The magnetization curve of the spin-1 Heisenberg bond-alternating chain with single-ion anisotropy

Each cell n ∈ ℤ has spins aₙ and bₙ of length 1 (ħ = 1), and

H = H₀ − h Sᶻ_total, with H₀ = Σₙ [aₙ·bₙ + 0.5 bₙ·aₙ₊₁ − 0.5 [(aᶻₙ)² + (bᶻₙ)²]].

Bound M, the ground state's Sᶻ per cell, for h ≥ 0.

Bounds on energies, M and h are rounded outwards (lower ones down, upper ones up). Widths come from the printed bounds.

Let e(h) be the ground-state energy per cell. At h = 0.8, the translates of

K = 0.35 a₁·b₁ + 0.65 a₂·b₂ + 0.4 b₁·a₂ + 0.1 b₂·a₃ − 0.15 (aᶻ₁)² − 0.35 (aᶻ₂)² − 0.2 (bᶻ₁)² − 0.3 (bᶻ₂)² − 0.25 aᶻ₁ − 0.55 aᶻ₂ − 0.35 bᶻ₁ − 0.45 bᶻ₂

add up to H. The lowest sectors of K begin at −3.018 for total Sᶻ = −1 (45 states), −3.025 for 0 (51), −3.033 for 1 (45) and −2.892 for 2 (30). So e(0.8) ≥ −3.033.

Below, L ≤ e comes in the same way from clusters of up to seven spins, with optimized weights. These are separate certificates, which are not printed, and L(0.8) = −2.994 improves on the bound from K. A matrix-product state with ⟨H₀⟩ ≤ ε and magnetization m (both rounded safely) gives e ≤ U = ε − hm, rounded up. Reversing all spins shows that M ≥ 0 for h > 0. A ground state at h is a trial state at h′, so (h′ − h)M ≤ U(h) − L(h′), and the best h′ on each side gives the last column. A cluster certificate proves M = 2 for h > 2.501.

h | ε | m | U | L | proved M
0 | −2.948 | 0 | −2.948 | −2.967 | within ±0.054
0.2 | −2.948 | 0 | −2.948 | −2.968 | 0 to 0.077
0.4 | −2.948 | 0 | −2.948 | −2.972 | 0 to 0.12
0.6 | −2.948 | 0 | −2.948 | −2.98 | 0 to 0.20
0.8 | −2.8808 | 0.0961 | −2.9576 | −2.994 | 0 to 0.34
1 | −2.7371 | 0.2544 | −2.9915 | −3.026 | 0.03 to 0.50
1.2 | −2.5334 | 0.4396 | −3.0609 | −3.09 | 0.17 to 0.67
1.4 | −2.2925 | 0.6249 | −3.1673 | −3.193 | 0.38 to 0.85
1.6 | −2.004 | 0.8171 | −3.3113 | −3.337 | 0.59 to 1.03
1.8 | −1.6591 | 1.02 | −3.4951 | −3.516 | 0.79 to 1.22
2 | −1.2253 | 1.2481 | −3.7215 | −3.739 | 1.02 to 1.45
2.2 | −0.7208 | 1.4883 | −3.995 | −4.011 | 1.28 to 1.67
2.4 | −0.147 | 1.7375 | −4.317 | −4.329 | 1.53 to 1.92
2.6 | 0.5 | 2 | −4.7 | −4.7 | 2

The trial energy −2.948 exceeds L(0.8) by at most 0.046, so M ≤ 0.046/(0.8 − h) below 0.8. For 0 < h ≤ 0.45, this keeps M within 0 to 0.14. The trial state at h = 0 has, averaged over n, ⟨aₙ·bₙ⟩ = −1.616, ⟨bₙ·aₙ₊₁⟩ = −0.980, ⟨(aᶻₙ)²⟩ = 0.842 and ⟨(bᶻₙ)²⟩ = 0.842.

At h = 0.4, the rows 0 and 0.8 give (−2.967 + 2.948)/0.4 ≤ M ≤ (−2.948 + 2.994)/0.4. That interval depends on the cluster (a run of sites in the order a₁, b₁, a₂, …) as follows. The row a₁…a₃ beats the −3.033 of K on the same cluster, because K has simple weights in place of the optimal ones.

best of up to three clusters of each length, by the sum of both L | L(0) | L(0.8) | M(0.4) | width, as a part of saturation | time
a₁b₁a₂ | −3.074 | −3.214 | 0 to 0.67 | 34% | 0.06 s
a₁…b₂ | −3.059 | −3.063 | 0 to 0.29 | 15% | 0.07 s
a₁…a₃ | −2.989 | −3.028 | 0 to 0.20 | 10% | 0.4 s
a₁…b₃ | −2.986 | −3.003 | 0 to 0.14 | 7.0% | 0.9 s
first table (up to 7 spins) | −2.967 | −2.994 | 0 to 0.12 | 6.0% | 2 s

The rounded table can't prove an exactly flat plateau, but it limits how wide one can be. A state of magnetization M has ⟨H₀⟩ ≥ L + hM for every row of the first table. To be a ground state it must lie at or below every trial energy, which is possible only between the fields listed here for chosen values of M.

M | ⟨H₀⟩ ≥ | lowest h | highest h
0 | −2.967 | 0 | (−2.8808 + 2.967)/0.0961 ≤ 0.90
1 | −1.716 | (−1.716 + 2.004)/(1 − 0.8171) ≥ 1.57 | (−1.2253 + 1.716)/(1.2481 − 1) ≤ 1.98